Cutting a benzenoid C₃₀H₁₈ hydrocarbon of seven rings into fragments: lower bounds in the Hubbard model

The molecule is C₃₀H₁₈, with the SMILES c1ccc2c(c1)ccc1ccc3cc4ccc5ccc6ccccc6c5c4cc3c12. Its 30 carbons, numbered in that order, have one π orbital each, and the 36 bonds are 1–2–3–4–5–6, 7–8–…–30, 1–6, 4–30, 5–7, 9–30, 12–29, 14–27, 17–26 and 20–25. The Hamiltonian is H = −t Σ hᵢⱼ + U Σ nᵢ↑nᵢ↓, where hᵢⱼ = Σσ (c†ᵢσ cⱼσ + h.c.) hops along a bond. Here t = 1 and U = 12, so energies are in units of t.

We bound E₀, the lowest energy of this finite lattice model with 30 π electrons, using interacting pieces of at most six atoms.

Bounds are rounded outwards (lower ones down, upper ones up). Gaps and percentages come from the printed numbers.

From above, the best determinant found, which breaks spin symmetry with |n↑ − n↓| up to 0.97, gives −5.938 and a matrix-product state of bond dimension 300 gives E₀ ≤ −7.705, with a hopping energy of −15.1. For a lower bound, put xᵢ = nᵢ − 1 and qᵢ = xᵢ²/2. Since Σxᵢ = 0, the on-site terms equal 12Σqᵢ. If H is cut into pieces, E₀ is at least the sum of their lowest eigenvalues, each taken over all electron numbers N and spins S (Anderson's bound).

Start with the hexagons. Each term is shared equally among those of the seven pieces that contain it. Like pieces share a row.

piece | how many | N, S | energy ≥
−(h₁₂ + h₁₆ + h₂₃ + h₃₄ + h₅₆) − (1/2)h₄₅ + 12(q₁ + q₂ + q₃ + q₆) + 6(q₄ + q₅) | 2 | 6, 0 | −1.472
−(1/2)(h₄₅ + h₉,₃₀) − (h₄,₃₀ + h₅₇ + h₇₈ + h₈₉) + 6(q₄ + q₅ + q₉ + q₃₀) + 12(q₇ + q₈) | 4 | 6, 0 | −1.667
−(h₁₂,₁₃ + h₁₃,₁₄ + h₂₇,₂₈ + h₂₈,₂₉) − (1/2)(h₁₂,₂₉ + h₁₄,₂₇) + 6(q₁₂ + q₁₄ + q₂₇ + q₂₉) + 12(q₁₃ + q₂₈) | 1 | 6, 0 | −1.486

So E₀ ≥ −2×1.472 − 4×1.667 − 1.486 = −11.098. The pieces' ground states disagree: ⟨h₁₂,₂₉⟩ is 0.23 in {9, 10, 11, 12, 29, 30} but 0.41 in {12, 13, 14, 27, 28, 29} (the symmetry-averaged trial state has 0.39), and ⟨q₄⟩ is 0.026 in {1, 2, 3, 4, 5, 6} but 0.046 in {4, 5, 7, 8, 9, 30} (the trial state has 0.024). Moving a little of a term to the piece where it contributes the higher energy raises the sum.

The next table tunes the shares, then adds a free-electron piece that spans the whole graph (its minimum is −Σ|one-electron levels|), and then lets overlapping pieces trade terms Sᵢ·Sⱼ, xᵢxⱼ and longer hops that cancel in the sum.

pieces | how many | atoms in each | equal | tuned | free piece | trades | gap/hopping energy | seconds
bonds | 36 | 2 | −25.57 | −25.26 | −24.69 | −24.69 | 112% | 3.5
stars (an atom and its neighbours) | 30 | 3–4 | −13.57 | −9.77 | −9.77 | −9.72 | 13% | 12
connected triples | 54 | 3 | −15.35 | −12.09 | −12.09 | −12.05 | 29% | 13
hexagons | 7 | 6 | −11.10 | −10.92 | −10.92 | −10.89 | 21% | 7.8
connected sets of four | 94 | 4 | −14.57 | −9.40 | −9.40 | −9.05 | 8.9% | 120
bonds with all their neighbours | 36 | 4–6 | −12.66 | −8.83 | −8.83 | −8.58 | 5.8% | 98

For the bonds with all their neighbours, the three steps remove 77%, 0% and 5% of the equal shares' gap. The stars end above the hexagons, although the latter have up to six atoms.

Here is a whole certificate on the stars, with the shares from the column “tuned” rounded. Copies are images under the twofold symmetry of H. A piece's slack is its mean in the symmetry-averaged trial state less its bound.

piece | copies | N, S | energy ≥ | slack
−0.5h₁₂ − 0.55h₂₃ − 0.1q₁ + 10.85q₂ + 1.65q₃ | 2 | 2, 0 or 4, 0 | −0.300 | 0.051
−0.5h₁₂ − 0.55h₁₆ + 10.9q₁ − 0.1q₂ + 1.7q₆ | 2 | 2, 0 or 4, 0 | −0.297 | 0.050
−0.45h₁₆ − 0.4h₅₆ + 1.2q₁ − 0.05q₅ + 8.55q₆ | 2 | 3, 1/2 | −0.249 | 0.046
−0.45h₂₃ − 0.4h₃₄ + 1.25q₂ + 8.65q₃ − 0.05q₄ | 2 | 3, 1/2 | −0.245 | 0.045
−0.6h₃₄ − 0.5h₄₅ − 0.55h₄,₃₀ + 1.7q₃ + 11.55q₄ + 0.2q₅ + 0.6q₃₀ | 2 | 4, 1 | −0.433 | 0.110
−0.5h₄₅ − 0.6(h₅₆ + h₅₇) − 0.1q₄ + 11.9q₅ + 1.75q₆ + 1.4q₇ | 2 | 3, 1/2 or 5, 1/2 | −0.440 | 0.108
−0.45(h₄,₃₀ + h₂₉,₃₀) − 0.5h₉,₃₀ + 0.6(q₄ + q₉) + 0.45q₂₉ + 10.55q₃₀ | 2 | 4, 1 | −0.355 | 0.102
−0.4h₅₇ − 0.5h₇₈ − 0.05q₅ + 9.1q₇ + 1.4q₈ | 2 | 3, 1/2 | −0.261 | 0.045
−0.5h₇₈ − 0.4h₈₉ + 1.5q₇ + 9.2q₈ − 0.05q₉ | 2 | 3, 1/2 | −0.256 | 0.043
−0.6(h₈₉ + h₉,₁₀) − 0.5h₉,₃₀ + 1.4(q₈ + q₁₀) + 11.5q₉ + 0.05q₃₀ | 2 | 4, 1 | −0.450 | 0.110
−0.4h₉,₁₀ − 0.5h₁₀,₁₁ − 0.05q₉ + 9.2q₁₀ + 1.5q₁₁ | 2 | 3, 1/2 | −0.256 | 0.043
−0.5h₁₀,₁₁ − 0.4h₁₁,₁₂ + 1.4q₁₀ + 9.1q₁₁ − 0.05q₁₂ | 2 | 3, 1/2 | −0.261 | 0.045
−0.6h₁₁,₁₂ − 0.65h₁₂,₁₃ − 0.5h₁₂,₂₉ + 1.4q₁₁ + 11.8q₁₂ + 2.2q₁₃ − 0.1q₂₉ | 2 | 3, 1/2 or 5, 1/2 | −0.461 | 0.110
−0.35(h₁₂,₁₃ + h₁₃,₁₄) + 0.3(q₁₂ + q₁₄) + 7.6q₁₃ | 1 | 3, 1/2 | −0.201 | 0.049
−0.5h₁₂,₂₉ − 0.65h₂₈,₂₉ − 0.55h₂₉,₃₀ − 0.05q₁₂ + 2.15q₂₈ + 11.35q₂₉ + 0.8q₃₀ | 2 | 4, 1 | −0.458 | 0.112
−0.35(h₂₇,₂₈ + h₂₈,₂₉) + 0.3(q₂₇ + q₂₉) + 7.7q₂₈ | 1 | 3, 1/2 | −0.199 | 0.048

So E₀ ≥ −2×0.300 − 2×0.297 − 2×0.249 − 2×0.245 − 2×0.433 − 2×0.440 − 2×0.355 − 2×0.261 − 2×0.256 − 2×0.450 − 2×0.256 − 2×0.261 − 2×0.461 − 0.201 − 2×0.458 − 0.199 = −9.844. The slacks of all copies add up to 2.137, which is this certificate's gap up to rounding, and 10% of that lies in the piece on {12, 28, 29, 30} and its image. The best entry in the table of all the cuts gives −8.58 ≤ E₀ ≤ −7.705.